Temple and Lehmann bounds for the attractive Hellmann potential in two dimensions, |m| = 1

In the continuum in two dimensions, H = −½∇² + V(r) in atomic units, with V(r) = −(1 + e^(−0.2r))/r. Bound the lowest level E with |m| = 1, using N-term polynomials in r times r^(3/2) e^(−1.25r) or in r² times r^(3/2) e^(−0.4r²) as reduced radial functions. Errors are relative to the binding energy.

Bounds are rounded outwards (lower ones down, upper ones up), and Temple's parameter ρ is rounded down. Errors and the gap come from the printed numbers.

Temple's bound, E ≥ ⟨H⟩ − σ²/(ρ − ⟨H⟩) with σ² = ⟨H²⟩ − ⟨H⟩², follows from (H − E)(H − ρ) ≥ 0. It needs a ρ above ⟨H⟩ and no higher than the rest of this sector's spectrum. Interval arithmetic shows V ≥ −2/r. That Coulomb potential, a constant plus ½[−b/r] with b = 4, adds ½[−b²/(2n + 3)²] to that constant for n nodes. It therefore has its second level at ½[−(4/5)²] ≈ −0.3200, so take ρ = −0.32. For reference, node counting gives −0.715713954 < E < −0.715713953. The tables give the N-term Ritz upper bound, that state's variance and Temple bound, and Lehmann's lower bound. Brackets give errors from the middle of the node count's interval.

For u = r^(3/2) e^(−1.25r), Hu/u = 0.875/r − 0.78125 − e^(−0.2r)/r. ⟨1/r⟩ = 5/6 ≈ 0.8333333 and ⟨e^(−0.2r)/r⟩ = 78125/118098 ≈ 0.6615269, so ⟨H⟩ ≈ −0.713610. The square is 0.765625/r² − 1.3671875/r + 0.6103515625 − 1.75e^(−0.2r)/r² + 1.5625e^(−0.2r)/r + e^(−0.4r)/r², so ⟨H²⟩ ≈ 0.7975260 − 1.1393229 + 0.6103516 − 1.5628572 + 1.0336357 + 0.7741280 ≈ 0.5134612 and σ² ≈ 0.004222. Temple subtracts 0.004222/0.3936 ≈ 0.01073.
With u normalized and ru added, the matrices of 1, H and H² are S ≈ [[1, 1.6], [1.6, 3.2]], H ≈ [[−0.71361, −1.11003], [−1.11003, −1.68893]] and G ≈ [[0.513461, 0.829044], [0.829044, 1.6457]]. From the unrounded entries, Ritz's equation is λ² + 0.65685973λ − 0.042072460 ≈ 0. Lehmann's bound, the best Temple bound in the span, is the root below ρ of det(G − ρH − λ(H − ρS)), here λ² − 0.60342945λ − 0.94451183 ≈ 0.
N | Ritz | its σ² | its Temple bound | Lehmann
1 | −0.7136 (0.30%) | 0.00422 | −0.7244 (1.2%) | −0.7244 (1.2%)
2 | −0.715648 (0.0092%) | 0.000258 | −0.71631 (0.083%) | −0.71591 (0.027%)
3 | −0.7157127 (0.00018%) | 7.60×10⁻⁶ | −0.715732 (0.0025%) | −0.7157189 (0.00069%)
4 | −0.715713924 (4.1×10⁻⁶%) | 2.42×10⁻⁷ | −0.71571454 (0.000082%) | −0.71571410 (0.000020%)
At N = 4, the Ritz state's innermost 1% of probability carries 76% of σ², and its outermost 1% carries 4%. The node count's ρ = −0.188 would take Lehmann's bound to −0.715713988 (4.8×10⁻⁶%).

For u = r^(3/2) e^(−0.4r²), Hu/u = −1/r + 1.6 − 0.32r² − e^(−0.2r)/r. ⟨1/r⟩ = √5 √π/5 ≈ 0.7926655, ⟨r²⟩ = 5/2 = 2.5 and ⟨e^(−0.2r)/r⟩ ≈ 0.6193434, so ⟨H⟩ ≈ −0.612009. The square is 1/r² − 3.2/r + 2.56 + 0.64r − 1.024r² + 0.1024r⁴ + 2e^(−0.2r)/r² − 3.2e^(−0.2r)/r + 0.64r e^(−0.2r) + e^(−0.4r)/r², so ⟨H²⟩ ≈ 0.8000 − 2.5365 + 2.5600 + 0.9512 − 2.5600 + 0.9600 + 1.3193 − 1.9819 + 0.6834 + 0.5494 ≈ 0.7449 and σ² ≈ 0.3703. Temple subtracts 0.3703/0.2920 ≈ 1.268.
Adding r²u gives S ≈ [[1, 2.5], [2.5, 9.375]], H ≈ [[−0.612009, −1.55413], [−1.55413, −2.76485]] and G ≈ [[0.744891, 1.41646], [1.41646, 5.17628]]. From the unrounded entries, Ritz's equation is λ² + 0.234178λ − 0.231422 ≈ 0. Lehmann's is λ² + 0.411443λ − 2.37135 ≈ 0.
N | Ritz | its σ² | its Temple bound | Lehmann
1 | −0.612 (14%) | 0.3703 | −1.89 (164%) | −1.89 (164%)
2 | −0.612 (14%) | 0.363 | −1.86 (160%) | −1.76 (146%)
3 | −0.67752 (5.3%) | 0.2919 | −1.494 (109%) | −1.262 (76%)
4 | −0.6793 (5.1%) | 0.298 | −1.509 (111%) | −1.252 (75%)
6 | −0.696 (2.8%) | 0.2647 | −1.400 (96%) | −1.120 (56%)
8 | −0.703 (1.8%) | 0.2386 | −1.326 (85%) | −1.058 (48%)
At N = 8 (1.6 s), the Ritz state's innermost 1% of probability carries 76% of σ², and its outermost 1% carries 1%.

With ρ = −0.32, the tables give at best −0.71571410 ≤ E ≤ −0.715713924, a gap of 0.000025%.